Quantum Max Cut on a graph with 9 vertices and 12 edges

On 9 qubits, hᵢⱼ = (1 − SWAPᵢⱼ)/2 projects on a singlet. Bound the top eigenvalue λ of Σ hᵢⱼ over the 12 edges 1–2, 1–4, 2–3, 2–8, 2–9, 3–4, 4–5, 4–6, 5–6, 6–7, 7–8, 8–9.

Bounds are rounded outwards (lower ones down, upper ones up). Percentages come from the printed bounds, and the share of λ that the matching achieves is rounded down.

Any state's score bounds λ from below. A maximum cut, {1,3,5,6,8,9} | {2,4,7}, misses 5–6, 8–9, and scores 10/2 as a product state. Singlets on the matching 1–2, 4–5, 6–7, 8–9 leave 1/4 on the other edges, and score 4 + 8/4 = 6.

From above, a star of d edges has Σh ≤ (d+1)/2, so the positive parts of 2⟨h⟩ − 1 form a fractional matching. Its dual, yᵢ + yⱼ ≥ 1 with y = 1 on {2,4,6,8} (0 elsewhere), gives λ ≤ (12 + 4)/2 = 8.

Squares of Hermitian operators are nonnegative, and expand by h² = h and {hᵢⱼ, hᵢₖ} = (hᵢⱼ + hᵢₖ − hⱼₖ)/2. Images are under the 4 symmetries generated by (2 4)(5 9)(6 8) and (1 3).
  (3 − 2(h₁₂ + h₂₃))² = 9 − 6(h₁₂ + h₂₃) − 2h₁₃, weight 1, 2 images
  (3 − 2(h₆₇ + h₇₈))² = 9 − 6(h₆₇ + h₇₈) − 2h₆₈, weight 1
  (3 − 2(h₂₈ + h₂₉ + h₈₉))² = 9 − 6(h₂₈ + h₂₉ + h₈₉), weight 1, 2 images
The weighted sum is ≥ 0, with constant 2×9 + 9 + 2×9 = 45. Dropping non-edges, each coefficient of −h should reach 6:
  1–2, 1–4, 2–3, 3–4: 6
  2–8, 4–6: 6
  2–9, 4–5: 6
  5–6, 8–9: 6
  6–7, 7–8: 6
So λ ≤ 45/6 = 7.5.

Diagonalization certifies 7.03957 ≤ λ ≤ 7.03958. Measured from the lower end, the stars are 14% off and these squares 6.5%. At level k of a hierarchy, a semidefinite program finds the best sum of squares of degree-k polynomials in Paulis or swaps:
  Pauli level 1 (17 moments): λ ≤ 9.7501, 39% off
  swap level 1 (152 moments): λ ≤ 7.1401, 1.4% off
  Pauli level 2 (152 moments, 0.2 s): λ ≤ 7.0577, 0.26% off
  swap level 1 plus products of two edges (350 moments, 0.3 s): λ ≤ 7.03958, <0.001% off

Uncertified ⟨h⟩ at swap level 1 (in brackets, the top eigenstate), for one edge of each symmetry class: 0.71 (0.73) on 1–2, 0.31 (0.26) on 2–8, 0.43 (0.38) on 2–9, 0.71 (0.75) on 5–6, 0.71 (0.68) on 6–7.

Total spin 9/2 scores 0. For each lower total spin S, the top eigenvalue, and its bound from swap level 1 with ⟨hS²⟩ = S(S+1)⟨h⟩ imposed:
  S = 7/2, irrep [8,1], dimension 9 − 1 = 8: x/2 ≈ 2.828, where x³ − 11x² + 35x − 27 = 0; bound 2.829
  S = 5/2, irrep [7,2], dimension 36 − 9 = 27: 5.137; bound 5.220
  S = 3/2, irrep [6,3], dimension 84 − 36 = 48: 6.516; bound 6.657
  S = 1/2, irrep [5,4], dimension 126 − 84 = 42: 7.040; bound 7.125
Only S = 1/2 has a bound reaching λ.

By the printed squares alone, the matching achieves 6/7.5 ≥ 80.0% of λ.